XY network of seven spins with a mode that stretches one bond and shortens another

With Pauli matrices X, Y, Z, and no cut-off on the quanta, whose energy is the unit,
H = h + a†a + gV(a + a†), g = 0.4,
h = X₁X₂ + Y₁Y₂ + X₂X₃ + Y₂Y₃ + X₂X₇ + Y₂Y₇ + X₃X₄ + Y₃Y₄ + X₃X₇ + Y₃Y₇ + X₄X₅ + Y₄Y₅ + X₅X₆ + Y₅Y₆ + X₆X₇ + Y₆Y₇,
V = −X₁X₂ − Y₁Y₂ + X₄X₅ + Y₄Y₅.
Enclose the lowest energy E.

Bounds are rounded outwards (lower ones down, upper ones up). Gaps come from the printed numbers.

h has the lowest level −8.2166. With |A|² = A†A, dropping |a + gV|² leaves h − 0.16V² ≥ −8.805, where
V² = 4 − 2(Z₁Z₂ + Z₄Z₅) − 2(X₁X₂X₄X₅ + X₁X₂Y₄Y₅ + Y₁Y₂X₄X₅ + Y₁Y₂Y₄Y₅).
The bound ignores the commutators
C = [h, V] = 2i(X₁Z₂Y₃ − Y₁Z₂X₃ + X₁Z₂Y₇ − Y₁Z₂X₇ + X₃Z₄Y₅ − Y₃Z₄X₅ − X₄Z₅Y₆ + Y₄Z₅X₆),
D = [V, C] = −4(X₂X₃ + Y₂Y₃ + X₂X₇ + Y₂Y₇ + X₃X₄ + Y₃Y₄ + X₅X₆ + Y₅Y₆),
C†C = 32 − 8(Z₁Z₃ + Z₁Z₇ + Z₃Z₅ − X₃X₇ − Y₃Y₇ + Z₄Z₆) − 8(X₁Z₂Z₄X₅ + Y₁Z₂Z₄Y₅ − X₃X₄X₅X₆ − X₃Y₄X₅Y₆ − Y₃X₄Y₅X₆ − Y₃Y₄Y₅Y₆) − 8(X₁Z₂Y₃X₄Z₅Y₆ − X₁Z₂Y₃Y₄Z₅X₆ − Y₁Z₂X₃X₄Z₅Y₆ + Y₁Z₂X₃Y₄Z₅X₆ − X₁Z₂X₃Z₄Y₅Y₇ + X₁Z₂Y₃Z₄X₅Y₇ + Y₁Z₂X₃Z₄Y₅X₇ − Y₁Z₂Y₃Z₄X₅X₇ + X₁Z₂X₄Z₅Y₆Y₇ − X₁Z₂Y₄Z₅X₆Y₇ − Y₁Z₂X₄Z₅Y₆X₇ + Y₁Z₂Y₄Z₅X₆X₇).

Eigenstates have ⟨[H, Va]⟩ = ⟨(C − V)a − gV²⟩ = 0. Adding cg times this and its adjoint turns the square into |a + g(1 − c)V − gcC|², and leaves h − g²[(1 + c²)V² − c(1 − c)D + c²C†C]. Its lowest level, a lower bound on E for any c, is at least −8.680 at c = 0.05, −8.604 at 0.1, −8.574 at 0.15, −8.594 at 0.2 and −8.666 at 0.25 (near the best of eleven values tried, 70 ms in all). For c = 0.15 the operator is
h − 0.1636V² + 0.0204D − 0.0036C†C = −0.7696 + X₁X₂ + Y₁Y₂ + X₄X₅ + Y₄Y₅ + X₆X₇ + Y₆Y₇ + 0.3272(Z₁Z₂ + Z₄Z₅) + 0.0288(Z₁Z₃ + Z₁Z₇ + Z₃Z₅ + Z₄Z₆) + 0.9184(X₂X₃ + Y₂Y₃ + X₂X₇ + Y₂Y₇ + X₃X₄ + Y₃Y₄ + X₅X₆ + Y₅Y₆) + 0.9712(X₃X₇ + Y₃Y₇) + 0.3272(X₁X₂X₄X₅ + X₁X₂Y₄Y₅ + Y₁Y₂X₄X₅ + Y₁Y₂Y₄Y₅) + 0.0288(X₁Z₂Z₄X₅ + Y₁Z₂Z₄Y₅ − X₃X₄X₅X₆ − X₃Y₄X₅Y₆ − Y₃X₄Y₅X₆ − Y₃Y₄Y₅Y₆) + 0.0288(X₁Z₂Y₃X₄Z₅Y₆ − X₁Z₂Y₃Y₄Z₅X₆ − Y₁Z₂X₃X₄Z₅Y₆ + Y₁Z₂X₃Y₄Z₅X₆ − X₁Z₂X₃Z₄Y₅Y₇ + X₁Z₂Y₃Z₄X₅Y₇ + Y₁Z₂X₃Z₄Y₅X₇ − Y₁Z₂Y₃Z₄X₅X₇ + X₁Z₂X₄Z₅Y₆Y₇ − X₁Z₂Y₄Z₅X₆Y₇ − Y₁Z₂X₄Z₅Y₆X₇ + Y₁Z₂Y₄Z₅X₆X₇).

The adiabatic bound works with the coordinate q = (a + a†)/2 instead. The zero-point energy of an oscillator of frequency κ gives a†a ≥ (1 − κ²)q² − (1 − κ)/2, and what is left can be minimized at each q. The lowest level of h + 0.8qV is concave in q, so it lies above its chords, and its slope is at most 3.2 in size. At q = −2, −1.75, …, 2 it is at least −11.358, −10.773, −10.222, −9.713, −9.254, −8.859, −8.546, −8.332, −8.217, −8.184, −8.217, −8.319, −8.5, −8.783, −9.176, −9.67, −10.243. With κ = 0.3 the worst piece is −7.674 + 1.58q + 0.91q² − 0.35, at q ≈ −0.868, so E ≥ −8.710. A finer and wider grid gives −8.701 at κ = 0.3, and a coherent state at q = −0.625 gives E ≤ −8.299.

Ritz gives −8.356 with 1 quantum, −8.411 with 2, −8.4469 with 4 and −8.451394 with 8. From below, E ≥ x if every 128×128 pivot Fₙ = h + n − x − (n + 1)g²VFₙ₊₁⁻¹V is positive, where a completed square shows Fₙ ≥ n/2 for large n. With that and Ritz at 22 quanta, E is in [−8.4514075, −8.4514074] (0.7 s). Relative to the shift from h's level (≈ 0.235) the gaps are 150% (square), 52% (commutator) and 106% (adiabatic).

uncertified means | h | V² | D | C†C
lowest level at c = 0 | −7.98 | 5.14 | 18.63 | 34.48
at c = 0.15 | −7.97 | 5.18 | 18.03 | 34.83
Ritz state, with ⟨a†a⟩ ≈ 0.37 | −7.88 | 4.93 | 17.51 | 38.92

As g varies, with the lower bounds on the left:
g | square | commutator (c) | adiabatic (κ) | E | coherent state
0.1 | −8.244 | −8.231 (0.15) | −8.264 (0.94) | [−8.225, −8.224] | −8.217
0.2 | −8.330 | −8.276 (0.15) | −8.340 (0.82) | [−8.252, −8.251] | −8.222
0.3 | −8.498 | −8.371 (0.15) | −8.466 (0.65) | [−8.310, −8.309] | −8.234
0.4 | −8.805 | −8.574 (0.15) | −8.701 (0.3) | [−8.452, −8.451] | −8.299
0.6 | −10.413 | −10.146 (0.1) | −10.436 (0.05) | [−10.012, −10.011] | −9.948
0.8 | −14.064 | −13.910 (0.05) | −14.302 (0.05) | [−13.823, −13.822] | −13.800